A ground-state bootstrap for a spin-½ chain with XXZ, XZX, YZY and XX terms

Each site n ∈ ℤ has a spin ½, with Pauli matrices Xₙ, Yₙ, Zₙ, and

H = Σₙ [−XₙXₙ₊₁Zₙ₊₂ + XₙZₙ₊₁Xₙ₊₂ + 0.75 YₙZₙ₊₁Yₙ₊₂ + XₙXₙ₊₁].

Without a trial state, bound ⟨YₙYₙ₊₂⟩ and the energy per site, e, in every translation-invariant ground state.

Bounds are rounded outwards (lower ones down, upper ones up). Widths and percentages come from the printed bounds.

A ground state is stationary and no local operator A can lower its energy, so ⟨[H, A]⟩ = 0 and ⟨A†[H, A]⟩ ≥ 0. Here

[H, Xₙ] = 2i(−Xₙ₋₂Xₙ₋₁Yₙ − 0.75Yₙ₋₂Zₙ₋₁Zₙ + Xₙ₋₁YₙXₙ₊₁ + 0.75Yₙ₋₁YₙYₙ₊₁ − 0.75ZₙZₙ₊₁Yₙ₊₂),
[H, Yₙ] = 2i(Xₙ₋₁Zₙ + ZₙXₙ₊₁ + Xₙ₋₂Xₙ₋₁Xₙ + Xₙ₋₂Zₙ₋₁Zₙ − Xₙ₋₁XₙXₙ₊₁ − Xₙ₋₁ZₙZₙ₊₁ − 0.75Yₙ₋₁XₙYₙ₊₁ − ZₙXₙ₊₁Zₙ₊₂ + ZₙZₙ₊₁Xₙ₊₂),
[H, Zₙ] = 2i(−Xₙ₋₁Yₙ − YₙXₙ₊₁ − Xₙ₋₂Zₙ₋₁Yₙ + 0.75Yₙ₋₂Zₙ₋₁Xₙ + Xₙ₋₁YₙZₙ₊₁ + 0.75XₙZₙ₊₁Yₙ₊₂ + YₙXₙ₊₁Zₙ₊₂ − YₙZₙ₊₁Xₙ₊₂).

A semidefinite program over locally translation-invariant density matrices on four spins gives only ⟨YₙYₙ₊₂⟩ ≥ −1. Each line adds one equation, or the real part of one inequality, rescaled and with its strings translated to the origin. It was picked for its gain and brevity, from up to 12 violated ones tried at that step. Its value at the previous optimum and the program's new bound follow.
- A = 2X₂ + iY₂ − 2Z₁X₂: ⟨56X₁X₂ − 16Y₁Y₂ − 16X₁X₃ − 36Y₁Y₃ − 44X₁X₂Z₃ + 44X₁Z₂X₃ + 16Y₁Y₂Z₃ + 75Y₁Z₂Y₃ − 24Z₁Y₂Z₃Y₄⟩ ≤ 0 (was 36.00), and now ⟨YₙYₙ₊₂⟩ ≥ −0.921.
- A = Y₁X₂: ⟨4Z₁ − 4X₁X₂ + 3Y₁Y₂ − 4Z₁Z₃ + 4X₁Z₂X₃ + 4X₁X₂X₃X₄ + 4X₁Z₂Z₃X₄ − 3Y₁Z₂Z₃Y₄⟩ = 0 (was −2.85), and now ⟨YₙYₙ₊₂⟩ ≥ −0.914.
- A = 2X₂ + iY₂ − Z₁X₂: ⟨8X₁X₂ − 2Y₁Y₂ − 4X₁X₃ − 6Y₁Y₃ − 8X₁X₂Z₃ + 8X₁Z₂X₃ + 2Y₁Y₂Z₃ + 12Y₁Z₂Y₃ − 3Z₁Y₂Z₃Y₄⟩ ≤ 0 (was 0.53), and now ⟨YₙYₙ₊₂⟩ ≥ −0.907.
- A = X₁Y₂: ⟨4Z₁ − 4X₁X₂ + 3Y₁Y₂ − 4Z₁Z₂ + 4X₁X₃ + 4X₁Z₂X₃ − 4X₁X₂Y₃Y₄ − 4X₁Z₂X₃Z₄ + 4X₁Z₂Z₃X₄ − 3Y₁Z₂Z₃Y₄⟩ = 0 (was 3.35), and now ⟨YₙYₙ₊₂⟩ ≥ −0.899.

Starting afresh from ⟨YₙYₙ₊₂⟩ ≤ 1:
- A = Y₁X₂ − 2iY₁Y₂: ⟨20X₁X₂ + 6Y₁Y₃ − 12X₁X₂Z₃ + 20X₁Z₂X₃ + 15Y₁Z₂Y₃ − 8X₁X₂Z₃Z₄ + 8X₁Z₂X₃Z₄⟩ ≤ 0 (was 9.06), and still ⟨YₙYₙ₊₂⟩ ≤ 1.
- A = 2X₂ − 2iY₂ + Z₁X₂: ⟨8X₁X₂ − 16Y₁Y₂ + 32X₁X₃ + 36Y₁Y₃ − 68X₁X₂Z₃ + 68X₁Z₂X₃ + 16Y₁Y₂Z₃ + 57Y₁Z₂Y₃ + 12Z₁Y₂Z₃Y₄⟩ ≤ 0 (was 40.94), and now ⟨YₙYₙ₊₂⟩ ≤ 0.945.
- A = X₂ + Z₁X₂: ⟨4X₁X₂ + 3Y₁Y₃ − 4X₁X₂Z₃ + 4X₁Z₂X₃ + 9Y₁Z₂Y₃ + 3Z₁Y₂Z₃Y₄⟩ ≤ 0 (was 3.07), and now ⟨YₙYₙ₊₂⟩ ≤ 0.927.
- A = Y₁X₂ − iY₁Y₂: ⟨8X₁X₂ + 3Y₁Y₃ − 4X₁X₂Z₃ + 8X₁Z₂X₃ + 6Y₁Z₂Y₃ − 4X₁X₂Z₃Z₄ + 4X₁Z₂X₃Z₄⟩ ≤ 0 (was 0.93), and now ⟨YₙYₙ₊₂⟩ ≤ 0.919.

Starting afresh from e ≤ 2.204:
- A = 2Z₂ + iX₁Y₂: ⟨8Z₁ − 20X₁X₂ − 8X₁X₃ + 24X₁X₂Z₃ − 20X₁Z₂X₃ − 6Y₁Y₂Z₃ − 15Y₁Z₂Y₃ + 8X₁X₃Z₄ − 8X₁Z₃X₄⟩ ≥ 8 (was −58.85), and now e ≤ 0.338.
- A = 3Y₁Y₂ + Z₁Z₂: ⟨40X₁X₂ − 24X₁X₃ − 40X₁X₂Z₃ + 44X₁Z₂X₃ − 9Y₁Y₂Z₃ + 33Y₁Z₂Y₃ − 9Z₁Y₂Y₃ − 12X₁Z₂X₄ + 12X₁X₃Z₄ − 12X₁Z₃X₄⟩ ≤ 0 (was 35.67), and now e ≤ 0.043.
- A = Z₁ + iY₁X₂: ⟨4Z₁ − 8X₁X₂ − 4X₁X₃ + 8X₁X₂Z₃ − 8X₁Z₂X₃ − 6Y₁Z₂Y₃ − 3Z₁Y₂Y₃ − 4X₁Z₂X₄⟩ ≥ 4 (was −0.05), and now e ≤ 0.002.

The state may be averaged over complex conjugation and over the Pauli strings that commute with H, which settles many equations. With the remaining ones that fit the window (for single strings A within it), and the inequalities of all A on k adjacent spins, the bounds are as follows. Widths are those of e, relative to the estimate |e| ≈ 1.655 from the trial state below.

spins | k | equations | ⟨YₙYₙ₊₂⟩ | e | width / |e| | time
3 | 1 | 0 | −1 to 1 | −2.509 to 0.001 | 152% | 0.04 s
4 | 2 | 2 | −0.844 to 0.819 | −1.964 to 0.001 | 119% | 0.06 s
5 | 3 | 10 | −0.409 to 0.385 | −1.737 to −0.768 | 59% | 0.4 s
6 | 3 | 44 | −0.319 to 0.317 | −1.7047 to −0.805 | 54% | 5 s

A matrix-product state of bond dimension 32 has ⟨YₙYₙ₊₂⟩ = 0.1279 and proves e ≤ −1.655. On six spins:

conditions | ⟨YₙYₙ₊₂⟩
equations only | −0.601 to 0.779
equations, k = 1 | −0.601 to 0.736
equations, k = 2 | −0.566 to 0.609
equations, k = 3 | −0.319 to 0.317
e ≤ −1.655 only | 0.043 to 0.360
equations, k = 3, e ≤ −1.655 | 0.107 to 0.223

The interval from commutators, of width 0.636, is 2.0 times wider than the one from the trial energy, of width 0.317. On six spins positivity alone gives e ≥ −1.7059, and commutators raise that to −1.7047, closing about 2% of its gap to −1.655. Without a trial state, the best bounds are −0.319 ≤ ⟨YₙYₙ₊₂⟩ ≤ 0.317 and −1.7047 ≤ e ≤ −0.805. They come from the first table's row for six spins. The programs' certificates are not printed.